Three charges, L = 1 with even parity: finding a lower bound with a short, complete proof

Particles 1 and 2 move with masses 1 and 10 and charges −1 and −1, around a fixed particle 3 of charge 1.5. The distances of 1 and 2 from 3 are a and b, and from each other u. Throughout, ∇² stands for Σ∇ᵢ²/mᵢ and ∇f·∇g for Σ∇ᵢf·∇ᵢg/mᵢ, summed over the moving particles. E is the lowest level with orbital angular momentum 1 and even parity. In units with ħ = 1, in which the Coulomb energy of unit charges at unit distance is 1,
  H = −∇²/2 + V, with V = −3/(2a) − 3/(2b) + 1/u.
A large variational calculation gives a computed E, which guides the searches but is not used in the proofs. The task is to prove a lower bound without a basis set, and to find an upper bound.

The configurations are |a − b| ≤ u ≤ a + b. The cosines of the triangle's angles at 1, 2 and 3 are c₁ = (a² + u² − b²)/(2au), c₂ = (b² + u² − a²)/(2bu) and c = (a² + b² − u²)/(2ab). The Cartesian coordinates x₁, y₁, x₂, y₂ are measured from 3. The lowest state with angular momentum 0 about the z axis is unique and has no nodes beyond those that its symmetry forces, so it is χ times a function of a, b and u, where χ = x₁y₂ − y₁x₂. As ∇²χ = 0, ∇²(χf) = χΔf, where Δf = ∇²f + 2∇χ·∇f/χ. Then
  |∇a|² = 1, |∇b|² = 1/10, |∇u|² = 11/10, ∇a·∇b = 0, ∇a·∇u = c₁, ∇b·∇u = c₂/10, Δa = 4/a, Δb = 2/(5b), Δu = 22/(5u).

The local energy of φ = χ exp(−S) is
  W = Hφ/φ = V + ΔS/2 − |∇S|²/2.
For any state ψ of this form, integration by parts gives ⟨ψ|H − W|ψ⟩ = ∫|∇ψ − ψ∇φ/φ|²/2 ≥ 0, so E ≥ inf W (Barta's inequality). Here S must be finite inside the region. It may have cusps, but no kink across a surface, which would add a delta function to W. To be checked by hand, the proof must be short, so allow at most 30 terms in the numerator of W minus a constant, as one fraction in a, b and u. Limits are for ε → 0⁺. Proved bounds are rounded outwards.

A beam search adds simple terms to S one at a time, within that limit, with constants sized from the variational calculation. At each step it keeps up to three forms of S, judged by their gap to the computed E and the length of the numerator, and in all it tries about 35. The steps below retrace the winning form, and show in hindsight that all but the last fall short of the final bound. Each new term is compared with others that are picked afterwards, from those that do clearly worse, or from the best few of those that are too long for the search.

Start with S = αa + βb, for which
  W = (4α − 3)/(2a) + (2β − 15)/(10b) + 1/u − α²/2 − β²/20.
A search over simple configurations finds a few that bound inf W from above.
  At a = 0.5 + ε, b = ε, u = 0.5 (particle 2 at 3, in line on the same side of 3), εW tends to C₁ = β/5 − 3/2, which must not be negative.
  At a = ε, b = 0.5 + ε, u = 0.5 (particle 1 at 3, in line on the same side of 3), εW tends to C₂ = 2α − 3/2, which must not be negative.
  At a = 1/ε, b = 1/ε, u = 2/ε (both far away, in line on opposite sides of 3), W tends to W₁ = −α²/2 − β²/20.
So inf W ≤ W₁ + 4C₁ + C₂/3 = −α²/2 − β²/20 + 2α/3 + 4β/5 − 13/2 = −277/90 − (3α − 2)²/18 − (β − 8)²/20. Whatever the coefficients, that is at most −3.07.

Some candidates for a term γf, with all the coefficients optimized (computed):
  f | terms in the numerator | best γ | inf W
  ln(100 + a² + b²) | 24 | no gain (meaning under about 1% of what is left to gain)
  (a − b)²/(5 + a + b)² | 70 | no gain
  ab/(a + b) | 16 | 0.55 | −2.912
The winning form has f = ab/(a + b), for which Δf = 2a/(5b(a + b)) + 4b/(a(a + b)) − 3a/(5(a + b)²) − 6b/(a + b)² + 11ab/(5(a + b)³), so that S = αa + βb + γab/(a + b).
The optimum has α ≈ 0.447, β ≈ 6.95 and γ ≈ 0.551. To leave room to round the coefficients, aim for E ≥ −2.92.

Round the coefficients to fractions one at a time, optimizing the rest again. Repeat with larger denominators, and keep the shortest proof found. With S = 9a/20 + 139b/20 + 11ab/(20(a + b)),
  ∂S/∂a = 9/20 + 11b/(20(a + b)) − 11ab/(20(a + b)²) = (9a² + 18ab + 20b²)/(20(a + b)²)
  ∂S/∂b = 139/20 + 11a/(20(a + b)) − 11ab/(20(a + b)²) = (150a² + 278ab + 139b²)/(20(a + b)²)
  ∂S/∂u = 0
  ΔS = 9/(5a) + 139/(50b) + 11a/(50b(a + b)) + 11b/(5a(a + b)) − 33a/(100(a + b)²) − 33b/(10(a + b)²) + 121ab/(100(a + b)³)
Multiply W + 2.92 by D = 8000abu(a + b)⁴, which is positive, one part at a time:
  D(V + 2.92) = 8000a⁵b − 12000a⁵u + 32000a⁴b² − 60000a⁴bu + 48000a³b³ − 120000a³b²u + 32000a²b⁴ − 120000a²b³u + 8000ab⁵ − 60000ab⁴u − 12000b⁵u + 23360a⁵bu + 93440a⁴b²u + 140160a³b³u + 93440a²b⁴u + 23360ab⁵u
  DΔS/2 = 12000a⁵u + 53000a⁴bu + 95960a³b²u + 92080a²b³u + 53120ab⁴u + 16000b⁵u
  D|∇S|²/2 = 10abu(9a² + 18ab + 20b²)² + abu(150a² + 278ab + 139b²)²
    = 23310a⁵bu + 86640a⁴b²u + 125824a³b³u + 84484a²b⁴u + 23321ab⁵u
  N = D(W + 2.92) = 8000a⁵b + 32000a⁴b² − 7000a⁴bu + 48000a³b³ − 24040a³b²u + 32000a²b⁴ − 27920a²b³u + 8000ab⁵ − 6880ab⁴u + 4000b⁵u + 50a⁵bu + 6800a⁴b²u + 14336a³b³u + 8956a²b⁴u + 39ab⁵u
Take out squares, and factors that can't be negative in any configuration:
  N = 200b³(6a + 5u)(a − 2b)² + 8a²b(4a − 5b)²(7a + 25b) + 40ab(175a³ + 601a²b + 723ab² + 72b³)(a + b − u) + 104a⁵b + 440a³b³ + 320ab⁵ + 50a⁵bu + 6800a⁴b²u + 14336a³b³u + 8956a²b⁴u + 39ab⁵u
In the final forms, every term is a product of squares and of factors that are nonnegative in the allowed ranges, so W ≥ −2.92 everywhere, and E ≥ −2.92.

For an upper bound, try ψ = χP exp(−S), with S = αa + βb + γu and P a polynomial. With the parameters optimized (computed), a constant polynomial gives −2.8439. Add up to three more terms, one at a time, for as long as each closes at least 5% of the gap to the computed E and leaves the working short.
For the first of them, eight candidates are tried. The best, (a − b)², would give −2.8439, which gains too little, so it is not kept.

Take S = 5a/19 + 15b/2 − u/82 and P = 1. By the variational principle E ≤ ⟨W⟩, where ⟨X⟩ is the mean of X with weight |χ|² exp(−2S). Here
  W = V + ΔS/2 − |∇S|²/2 = −37/(38a) + 399/(410u) − 34556049/12136820 + 5c₁/1558 + 3c₂/328
Put a = q + v, b = q + w and u = v + w. The volume element times |χ|² is proportional to qvw(q + v)(q + v + w)(q + w)(v + w), with q from 0 to ∞, v from 0 to ∞ and w from 0 to ∞. Every integrand is then a polynomial times an exponential, and ∫qⁿ exp(−kq) = n!/kⁿ⁺¹. This gives ⟨1/a⟩ ≈ 0.1255, ⟨1/u⟩ ≈ 0.1253, ⟨c₁⟩ ≈ 0.9989 and ⟨c₂⟩ ≈ 0.03505.
With the exact means, ⟨W⟩ ≈ −2.843895, which proves E ≤ −2.8438.

Together, −2.92 ≤ E ≤ −2.8438, a window of 0.0762. The continuum for this symmetry starts at −2.8125 (the symmetry rules out s orbitals), so the state is bound.